A few dressed operators in place of all of T1 and T2: 10 electrons in 8 orbitals of the acetaldehyde enolate with its C2–O bond stretched to 2.10 Å

The acetaldehyde enolate (C₂H₃O⁻, SMILES C=C[O-], with its heavy atoms numbered from the left), with its C2–O bond stretched from 1.26 to 2.10 Å. It lies in the xy plane. Bond lengths in Å: C1–C2 1.35. We keep 10 electrons in 8 atom-centred combinations of RHF/6-31G orbitals, and freeze the other 14. They are 1 = sp(C1→C2), 2 = sp(C2→C1), 3 = p(O), 4 = pz(O), 5 = sp(C2→O), 6 = p(O→C2), 7 = pz(C1), 8 = pz(C2).

H = Σ h_pq E_pq + ½ Σ (pq|rs)(E_pq E_rs − δ_qr E_ps), where E_pq = a_p†a_q + b_p†b_q, and a and b annihilate up and down electrons. Our bounds are for this finite model, defined by these rounded integrals, with h_pq = h_qp, (pq|rs) = (qp|rs) = (rs|pq) and all others zero. Repulsion integrals under 3 were replaced by their mean field. All energies are in millihartree.
h11 = −3074, h22 = −3468, h33 = −3843, h44 = −3850, h55 = −3533, h66 = −3990, h77 = −2625, h88 = −3210, h12 = −619, h13 = −5, h15 = −64, h16 = −19, h23 = −4, h25 = −129, h26 = 3, h35 = −2, h47 = 7, h48 = 3, h56 = −40, h78 = −76
(11|11) = 821, (11|22) = 540, (11|33) = 181, (11|44) = 180, (11|55) = 360, (11|66) = 195, (11|77) = 602, (11|88) = 400, (22|22) = 836, (22|33) = 228, (22|44) = 227, (22|55) = 570, (22|66) = 252, (22|77) = 393, (22|88) = 621, (33|33) = 763, (33|44) = 689, (33|55) = 301, (33|66) = 697, (33|77) = 163, (33|88) = 237, (44|44) = 767, (44|55) = 301, (44|66) = 699, (44|77) = 162, (44|88) = 238, (55|55) = 688, (55|66) = 340, (55|77) = 287, (55|88) = 559, (66|66) = 791, (66|77) = 173, (66|88) = 262, (77|77) = 590, (77|88) = 324, (88|88) = 613
(12|12) = 15, (15|15) = 13, (17|17) = 71, (18|18) = 3, (25|25) = 44, (27|27) = 3, (28|28) = 73, (34|34) = 38, (36|36) = 40, (46|46) = 40, (56|56) = 8, (58|58) = 70, (78|78) = 6
(11|12) = 24, (11|15) = −54, (11|16) = −7, (11|23) = −6, (11|25) = 15, (11|26) = 8, (11|35) = 3, (11|48) = −4, (11|56) = −3, (11|78) = −11, (22|12) = 24, (22|15) = −5, (22|23) = −10, (22|25) = 19, (22|26) = 12, (22|48) = −8, (22|56) = −11, (22|78) = −10, (33|12) = −3, (33|13) = 5, (33|15) = 15, (33|26) = −5, (33|48) = −5, (33|56) = −23, (33|78) = −3, (44|13) = 5, (44|15) = 15, (44|26) = −4, (44|48) = −6, (44|56) = −23, (44|78) = −3, (55|12) = −9, (55|15) = 33, (55|25) = 8, (55|78) = −18, (66|12) = −3, (66|13) = 4, (66|15) = 17, (66|16) = −3, (66|26) = −5, (66|48) = −4, (66|56) = −25, (66|78) = −4, (77|12) = 4, (77|15) = −37, (77|16) = −4, (77|23) = −3, (77|25) = 14, (77|26) = 5, (77|78) = −14, (88|12) = 3, (88|15) = 12, (88|23) = −5, (88|25) = 11, (88|26) = 6, (88|48) = −5, (88|56) = −4, (88|78) = −14
(12|15) = −5, (12|25) = 4, (12|78) = 6, (15|25) = −5, (17|18) = 5, (17|27) = 5, (17|28) = 22, (17|57) = −8, (17|58) = 9, (18|27) = 3, (18|28) = 5, (18|58) = 6, (25|26) = −4, (25|35) = 3, (25|36) = 4, (27|28) = 6, (27|58) = 3, (28|57) = −4, (28|58) = 38, (28|68) = 3, (45|58) = 3, (46|58) = 5, (57|58) = −6

Can we bound the energy E of the lowest singlet to within 2 with a few well-chosen sums of cubic operators? The variational 2-RDM (two-electron reduced density matrix) lower bound, or bootstrap, is a semidefinite program. Its unknowns are the one- and two-body moments (expectation values), and it minimizes ⟨H⟩ under conditions that the true state meets. The moments that it finds, the minimizer, need not be those of any state. They can be taken real, and averaged over spin rotations and the changes of orbitals' signs that leave H unchanged. We start with the sum rules ⟨N⟩ = 10, ⟨E_pq N⟩ = 10⟨E_pq⟩ and ⟨S²⟩ = 0, and with ⟨O†O⟩ ≥ 0 for every O that removes two electrons (the P condition), adds two (Q) or moves one (G). The three-index conditions T1 and T2 are large, so we impose them only on a few chosen operators, such as eigenvectors of their matrices at the current minimizer. Each can give a separate inequality, or a row of a small matrix, which covers their combinations too. At each step we try further conditions, shortlist them by their results, and from that list keep the cheapest that meets the target, or else the cheapest that gains at least half as much as the best.

For orbital 1, say, α1 = a1†a1, β1 = b1†b1, α1′ = 1 − α1, n1 = E11, m1 = 2 − n1, S1 is its spin, and s1 projects on single occupation. A configuration lists the number of electrons in each orbital. The upper bound comes from a trial state, here the lowest singlet eigenvector, at −19684.66. Its main configurations, with their weights rounded down, are 11221111 22.6%, 11222011 10.7%, 20221111 9.5%, 02221111 8.1%, 11221120 7.0%, 20222011 5.3%. Numbers are computed in floating point unless they are called proved. Proved bounds are rounded outwards. Unproved energies and gains can be off by 1 in their last digit, as we round them so that they add up. Working uses the printed numbers, an expectation value given without working uses the unrounded moments, and a 0 may be a small number rounded.

Step 1. P, Q and G give −19701.63, which leaves a gap of 16.97. We show a few of the moments, rounded, in units of 10⁻³. We mostly pick ones that differ a lot from the trial state's, or that a test below depends on.
moment | meaning | trial state | minimizer
m4 | holes in pz(O) | 43 | 102
S4·S5 | spin correlation of pz(O) and sp(C2→O) | −2 | −22
S5·S6 | spin correlation of sp(C2→O) and p(O→C2) | −463 | −470
S5·S8 | spin correlation of sp(C2→O) and pz(C2) | 39 | 67
E84 | an electron from pz(O) to pz(C2) | 174 | 194
E85² | a pair from sp(C2→O) to pz(C2) | −16 | −32
E65m5 | an electron from sp(C2→O) to p(O→C2), times holes in sp(C2→O) | 243 | 214
Against the trial state, the minimizer changes the terms of H that move no electrons by −35.4. Among the others, it saves most on moving an electron from pz(O) to pz(C2) (−1.6), then a pair from sp(C2→O) to pz(C2) (−1.1), then an electron from sp(C2→C1) to sp(C2→O) (−1.1).

Erdahl's T1 condition is ⟨O†O + OO†⟩ ≥ 0 for any sum O of products of three annihilators. The three-body terms cancel. T2 is like T1, but for products of a creator followed by two annihilators.
We count one eigenvector for each spin multiplet, and mark the quartets with a star. T1's lowest eigenvalues are −18, −17, −15, −14, −9.7, −7.4, −7.2, −6.6, −5.8. T2's lowest eigenvalues are −35, −28, −28, −27, −26, −22, −19, −18, −17*. The lowest eigenvector of T2 begins 0.48 a6†b5a5 − 0.28 b5†b6b5 − 0.25 b8†b8b5 + 0.25 b6†b6b5 − 0.25 a4†b5a4. These terms carry 50% of its weight, and on their own give ⟨O†O + OO†⟩ = 65, so the small terms are what makes it negative.

To find the numbered tests, we scan thousands of simple three-index inequalities at the minimizer, and pick a few that it breaks, favouring short ones with a large estimated gain.

(1) This tests the amplitude for moving an electron from sp(C2→O) to p(O→C2) with the T2 operators u = b6†a5a6, v = b5†a5a6 and w = b8†a5a8, writing (u,v) for ⟨u†v + vu†⟩.
(u,u) = ⟨α5α6β6′ + α5′α6′β6⟩ = ⟨β6 + α5α6 − α5β6 − α6β6⟩ = 388 + 23 − 336 − 69 = 6
(v,v) = ⟨α5β5′α6 + α5′β5α6′⟩ = ⟨β5 − α5β5 + α5α6 − β5α6⟩ = 634 − 309 + 23 − 336 = 12
(w,w) = ⟨α5α8β8′ + α5′α8′β8⟩ = ⟨β8 + α5α8 − α5β8 − α8β8⟩ = 452 + 294 − 250 − 124 = 372
(u,v) = ⟨b6†b5 − b6†b5α5 − b6†b5α6⟩ = 406 − 299 − 115 = −8
(u,w) = ⟨−a6†b8†b6a8⟩ = −42
(v,w) = ⟨−a6†b8†b5a8⟩ = −11
For O = 8u + 5v + w, (O,O) = 64(6) + 25(12) + 372 + 80(−8) + 16(−42) + 10(−11) = −366, which is impossible. The trial state gives 266.

T2′ extends T2 by letting each of its two squares add its own single annihilators, on any of the same orbitals, to O. Three sets in braces give the orbitals for each of O's three factors. Eigenvectors halfway to the trial state are taken at the mean of its moments and the minimizer's.
A condition's cost is its number of Lagrange multipliers: one for an equation or inequality, and r(r + 1)/2 for each spin block with r rows, which makes 6304 for P, Q and G. Its gain is the rise in the bound when we add it and solve again.
To search for good orbitals for a type of condition, we estimate the gains of many choices, solve with up to three of the most promising, and list the best. Other candidates may just take the orbitals of a numbered test. In all we solve with 12 conditions, and list 11.
condition | cost | gain
(1) with any coefficients | 6 | 0.35
7 lowest T1 eigenvectors as separate inequalities | 7 | 2.16
7 lowest T2 eigenvectors as separate inequalities | 7 | 2.97
14 lowest T1 eigenvectors as separate inequalities | 14 | 2.42
14 lowest T2 eigenvectors as separate inequalities | 14 | 2.98
7 lowest T2 eigenvectors halfway to the trial state as one matrix | 22 | 3.46
7 lowest T1 eigenvectors as one matrix | 28 | 2.44
7 lowest T1 eigenvectors halfway to the trial state as one matrix | 28 | 3.41
7 lowest T2 eigenvectors as one matrix | 28 | 3.17
T1 on {5,7}{6,8}{5,6,7,8} | 146 | 1.09
T2′ on the commutators [H, a_p] | 300 | 0.00
We keep the 7 lowest T2 eigenvectors as separate inequalities, and the gap falls to 14.00.

Step 2.
moment | meaning | trial state | minimizer
m4 | holes in pz(O) | 43 | 90
s7 | pz(C1) singly occupied | 654 | 664
S5·S8 | spin correlation of sp(C2→O) and pz(C2) | 39 | 61
E84 | an electron from pz(O) to pz(C2) | 174 | 203
E87m7 | an electron from pz(C1) to pz(C2), times holes in pz(C1) | 343 | 317

T1's lowest eigenvalues are −8.4, −8.3, −6.6, −6.4, −5.8, −5.2, −5.0, −3.6, −3.3. T2's lowest eigenvalues are −15, −13, −13, −13, −12, −11, −10, −9.5, −9.5. The lowest eigenvector of T2 begins 0.38 a6†a8b5 + 0.36 b8†b6b5 + 0.24 a5†a8b6 + 0.23 a8†b6a5 − 0.21 a6†b8a5. These terms carry 43% of its weight, and on their own give ⟨O†O + OO†⟩ = 34.

(2) This tests the amplitude for moving an electron from pz(C1) to pz(C2) with the T1 operators u = a7b7a8, v = a7a8b8 and w = a5b5a7.
(u,u) = ⟨α7β7α8 + α7′β7′α8′⟩ = ⟨1 − α7 − β7 − α8 + α7β7 + α7α8 + β7α8⟩ = 14
(v,v) = ⟨α7α8β8 + α7′α8′β8′⟩ = ⟨1 − α7 − α8 − β8 + α7α8 + α7β8 + α8β8⟩ = 17
(w,w) = ⟨α5β5α7 + α5′β5′α7′⟩ = ⟨1 − α5 − β5 − α7 + α5β5 + α5α7 + β5α7⟩ = 211
(u,v) = ⟨b8†b7 − b8†b7α7 − b8†b7α8⟩ = −17
(u,w) = ⟨−a8†b7†b5a5⟩ = −18
(v,w) = ⟨a8†b8†b5a5⟩ = −14
For O = 6u + 5v + w, (O,O) = 36(14) + 25(17) + 211 + 60(−17) + 12(−18) + 10(−14) = −236, which is impossible. The trial state gives 129. Mixing in 236/365 ≈ 65% of the trial state would repair it, so alone it can close at most that much of the gap.

We solve with 11 conditions, and list 10.
condition | cost | gain
lowest T1 eigenvector | 1 | 0.48
lowest T2 eigenvector | 1 | 0.34
(2) alone | 1 | 0.14
7 lowest T1 eigenvectors as separate inequalities | 7 | 0.97
7 lowest T2 eigenvectors as separate inequalities | 7 | 1.12
14 lowest T1 eigenvectors as separate inequalities | 14 | 1.39
7 lowest T1 eigenvectors as one matrix | 28 | 1.26
7 lowest T2 eigenvectors as one matrix | 28 | 2.52
T1 on {7,8}{7,8}{1,2,5} | 84 | 0.32
7 lowest T2 eigenvectors in one matrix with those kept | 105 | 2.94
We keep the 7 lowest T2 eigenvectors as one matrix, and the gap falls to 11.48.

Step 3. The unit is now 10⁻⁴.
moment | meaning | trial state | minimizer
m4 | holes in pz(O) | 426 | 893
S1·S2 | spin correlation of sp(C1→C2) and sp(C2→C1) | −4084 | −4174
S2·S7 | spin correlation of sp(C2→C1) and pz(C1) | −217 | −275
S4·S5 | spin correlation of pz(O) and sp(C2→O) | −22 | −158
E84 | an electron from pz(O) to pz(C2) | 1741 | 2039

T1's lowest eigenvalues are −83, −80, −62, −50, −46, −44, −33, −32, −24. T2's lowest eigenvalues are −126, −121, −115, −108, −105, −94, −91*, −85, −83. The lowest eigenvector of T2 begins 0.24 a6†b6a6 + 0.24 a8†b8a5 + 0.23 b8†b8b5 − 0.23 a6†b8a8 + 0.22 a8†a8b6. These terms carry 27% of its weight, and on their own give ⟨O†O + OO†⟩ = 691.

(3) This tests the amplitude for moving two electrons from sp(C1→C2) and pz(C1) to sp(C2→O) and pz(C2) with the T1 operators u = a1a2a7, v = a2a3a7 and w = a2a5a8.
(u,u) = ⟨α1α2α7 + α1′α2′α7′⟩ = ⟨1 − α1 − α2 − α7 + α1α2 + α1α7 + α2α7⟩ = 10
(v,v) = ⟨α2α3α7 + α2′α3′α7′⟩ = ⟨α3′ − α2α3′ + α2α7 − α3′α7⟩ = 2881
(w,w) = ⟨α2α5α8 + α2′α5′α8′⟩ = ⟨1 − α2 − α5 − α8 + α2α5 + α2α8 + α5α8⟩ = 2353
(u,v) = ⟨a1†a3 − a1†a3α2 − a1†a3α7⟩ = 141
(u,w) = ⟨−a5†a8†a7a1⟩ = −161
(v,w) = ⟨a5†a8†a7a3⟩ = 33
For O = 18u − v + w, (O,O) = 324(10) + 2881 + 2353 − 36(141) + 36(−161) − 2(33) = −2464, which is impossible. The trial state gives 2139.

We solve with 11 conditions, and list 10.
condition | cost | gain
lowest T1 eigenvector | 1 | 0.40
(3) with any coefficients | 6 | 0.06
7 lowest T1 eigenvectors as separate inequalities | 7 | 0.99
7 lowest T2 eigenvectors as separate inequalities | 7 | 0.82
14 lowest T1 eigenvectors as separate inequalities | 14 | 1.40
14 lowest T2 eigenvectors as separate inequalities | 14 | 0.99
7 lowest T2 eigenvectors as one matrix | 22 | 0.92
7 lowest T1 eigenvectors as one matrix | 28 | 1.28
T2 on {2,5,6}†{8}{4,7} | 99 | 0.05
7 lowest T2 eigenvectors in one matrix with those kept | 211 | 1.85
We keep the 7 lowest T1 eigenvectors as separate inequalities, and the gap falls to 10.49.

Step 4.
moment | meaning | trial state | minimizer
m4 | holes in pz(O) | 426 | 805
S1·S2 | spin correlation of sp(C1→C2) and sp(C2→C1) | −4084 | −4171
S2·S7 | spin correlation of sp(C2→C1) and pz(C1) | −217 | −278
S4·S8 | spin correlation of pz(O) and pz(C2) | −120 | −284
E84 | an electron from pz(O) to pz(C2) | 1741 | 2064
Against the trial state, the minimizer changes the terms of H that move no electrons by −21.4. Among the others, it saves most on moving an electron from pz(O) to pz(C2) (−2.3), then an electron from sp(C2→C1) to sp(C2→O) (−1.9), then a pair from sp(C2→O) to pz(C2) (−0.9).

T1's lowest eigenvalues are −56, −47, −46, −43, −36, −35, −31, −26, −25*. T2's lowest eigenvalues are −99, −98, −85, −84, −82, −77, −72, −72, −70*.

(4) This tests the amplitude for moving an electron from sp(C1→C2) to p(O→C2) with the T1 operators u = a1a2a7, v = a1a3a7 and w = a2a6a7.
(u,u) = ⟨α1α2α7 + α1′α2′α7′⟩ = ⟨1 − α1 − α2 − α7 + α1α2 + α1α7 + α2α7⟩ = 10
(v,v) = ⟨α1α3α7 + α1′α3′α7′⟩ = ⟨α3′ − α1α3′ + α1α7 − α3′α7⟩ = 2887
(w,w) = ⟨α2α6α7 + α2′α6′α7′⟩ = ⟨1 − α2 − α6 − α7 + α2α6 + α2α7 + α6α7⟩ = 2565
(u,v) = ⟨−a2†a3 + a2†a3α1 + a2†a3α7⟩ = 144
(u,w) = ⟨a6†a1 − a6†a1α2 − a6†a1α7⟩ = −155
(v,w) = ⟨a2†a6†a3a1⟩ = −20
For O = 19u − v + w, (O,O) = 361(10) + 2887 + 2565 − 38(144) + 38(−155) − 2(−20) = −2260, which is impossible. The trial state gives 2171. So alone it can close at most 2260/4431 ≈ 51% of the gap.

condition | cost | gain
(4) alone | 1 | 0.06
7 lowest T1 eigenvectors as separate inequalities | 7 | 0.56
7 lowest T2 eigenvectors as separate inequalities | 7 | 0.61
7 lowest T1 eigenvectors halfway to the trial state as one matrix | 22 | 1.11
7 lowest T1 eigenvectors as one matrix | 28 | 0.70
7 lowest T2 eigenvectors as one matrix | 28 | 0.62
7 lowest T2 eigenvectors halfway to the trial state as one matrix | 28 | 0.74
T2 on {2,5,6}†{8}{4,7} | 99 | 0.01
7 lowest T1 eigenvectors in one matrix with those kept | 105 | 1.00
7 lowest T2 eigenvectors in one matrix with those kept | 231 | 1.35
We keep the 7 lowest T1 eigenvectors halfway to the trial state as one matrix, and the gap falls to 9.38.

Step 5.
moment | meaning | trial state | minimizer
m4 | holes in pz(O) | 426 | 775
S1·S2 | spin correlation of sp(C1→C2) and sp(C2→C1) | −4084 | −4144
S4·S8 | spin correlation of pz(O) and pz(C2) | −120 | −280
E84 | an electron from pz(O) to pz(C2) | 1741 | 2063
E17E81 | electrons from pz(C1) to sp(C1→C2) and from sp(C1→C2) to pz(C2) | −4529 | −4400

T1's lowest eigenvalues are −45, −42, −37, −37, −29, −29, −27, −25, −21. T2's lowest eigenvalues are −107, −99, −93, −84, −78, −73, −73*, −70, −69. The lowest eigenvector of T2 begins 0.31 b7†b8b7 + 0.30 a8†b7a7 + 0.29 a7†b8a7 − 0.29 a4†b5a5 + 0.26 a4†a7b4. These terms carry 42% of its weight, and on their own give ⟨O†O + OO†⟩ = 1337.

(5) This tests the amplitude for moving an electron from p(O) to sp(C1→C2) with the T1 operators u = a1a2a7, v = a1a2a8 and w = a2a3a7.
(u,u) = ⟨α1α2α7 + α1′α2′α7′⟩ = ⟨1 − α1 − α2 − α7 + α1α2 + α1α7 + α2α7⟩ = 11
(v,v) = ⟨α1α2α8 + α1′α2′α8′⟩ = ⟨1 − α1 − α2 − α8 + α1α2 + α1α8 + α2α8⟩ = 20
(w,w) = ⟨α2α3α7 + α2′α3′α7′⟩ = ⟨α3′ − α2α3′ + α2α7 − α3′α7⟩ = 2884
(u,v) = ⟨−a8†a7 + a8†a7α1 + a8†a7α2⟩ = −9
(u,w) = ⟨a1†a3 − a1†a3α2 − a1†a3α7⟩ = 142
(v,w) = ⟨−a1†a8†a7a3⟩ = 142
For O = 11u + 8v − w, (O,O) = 121(11) + 64(20) + 2884 + 176(−9) − 22(142) − 16(142) = −1485, which is impossible. The trial state gives 953.

We solve with 11 conditions, and list 10.
condition | cost | gain
lowest T2 eigenvector | 1 | 0.27
(5) with any coefficients | 6 | 0.03
7 lowest T1 eigenvectors as separate inequalities | 7 | 0.33
7 lowest T2 eigenvectors as separate inequalities | 7 | 0.35
7 lowest T2 eigenvectors as one matrix | 22 | 0.40
7 lowest T1 eigenvectors as one matrix | 28 | 0.37
14 lowest T1 eigenvectors as one matrix | 81 | 0.68
T1 on {2}{1,3}{5,7,8} | 99 | 0.05
7 lowest T1 eigenvectors in one matrix with those kept | 211 | 0.91
7 lowest T2 eigenvectors in one matrix with those kept | 211 | 0.79
We keep the 14 lowest T1 eigenvectors as one matrix, and the gap falls to 8.70.

Step 6.
moment | meaning | trial state | minimizer
m4 | holes in pz(O) | 426 | 749
S3·S5 | spin correlation of p(O) and sp(C2→O) | −1 | −98
S4·S8 | spin correlation of pz(O) and pz(C2) | −120 | −273
E52 | an electron from sp(C2→C1) to sp(C2→O) | 327 | 364
E84 | an electron from pz(O) to pz(C2) | 1741 | 2035

T1's lowest eigenvalues are −38, −36, −30, −24, −24, −18, −16, −13, −12*. T2's lowest eigenvalues are −99, −90, −81, −75, −68, −64*, −62, −55, −54. The lowest eigenvector of T2 begins 0.33 a5†b5a5 − 0.29 b8†b8b5 + 0.26 b6†b6b5 + 0.25 a6†b5a5 − 0.24 a4†b5a4. These terms carry 38% of its weight, and on their own give ⟨O†O + OO†⟩ = 476.

We solve with 10 conditions, and list 9.
condition | cost | gain
7 lowest T1 eigenvectors as separate inequalities | 7 | 0.24
7 lowest T2 eigenvectors as separate inequalities | 7 | 0.44
7 lowest T2 eigenvectors as one matrix | 22 | 0.47
7 lowest T2 eigenvectors halfway to the trial state as one matrix | 22 | 0.58
7 lowest T1 eigenvectors as one matrix | 28 | 0.29
7 lowest T1 eigenvectors halfway to the trial state as one matrix | 28 | 0.36
T1 on {1,2}{2,5}{7,8} | 126 | 0.06
7 lowest T2 eigenvectors in one matrix with those kept | 211 | 1.16
7 lowest T1 eigenvectors in one matrix with those kept | 534 | 0.93
We keep the 7 lowest T2 eigenvectors halfway to the trial state as one matrix, and the gap falls to 8.12.

We stop here, at our limit of six steps.

These six additions cost 167, and fall short of the target. Leaving out each addition in turn would lose 0.01, 3.16, 0.58, 1.40, 0.93 and 0.58. For comparison, P, Q and G would leave 8.95 with all of T1 at a cost of 15792, or 0.85 with all of T2′ at a cost of 164856.

For the conditions that we kept, the Lagrange multipliers write H as a constant plus terms with nonnegative expectation values (a sum-of-squares certificate, too long to print). Rounding them and the trial state, checking in exact arithmetic and rounding the result outwards proves −19692.79 ≤ E ≤ −19684.66.
Evaluating the certificate in the trial state shows where the remaining gap is, rounded so as to add up: 0.11 in P, 1.26 in Q, 4.08 in G, 0.04 in step 1's addition, 1.10 in step 2's addition, 0.43 in step 3's addition, 0.39 in step 4's addition, 0.57 in step 5's addition and 0.14 in step 6's addition.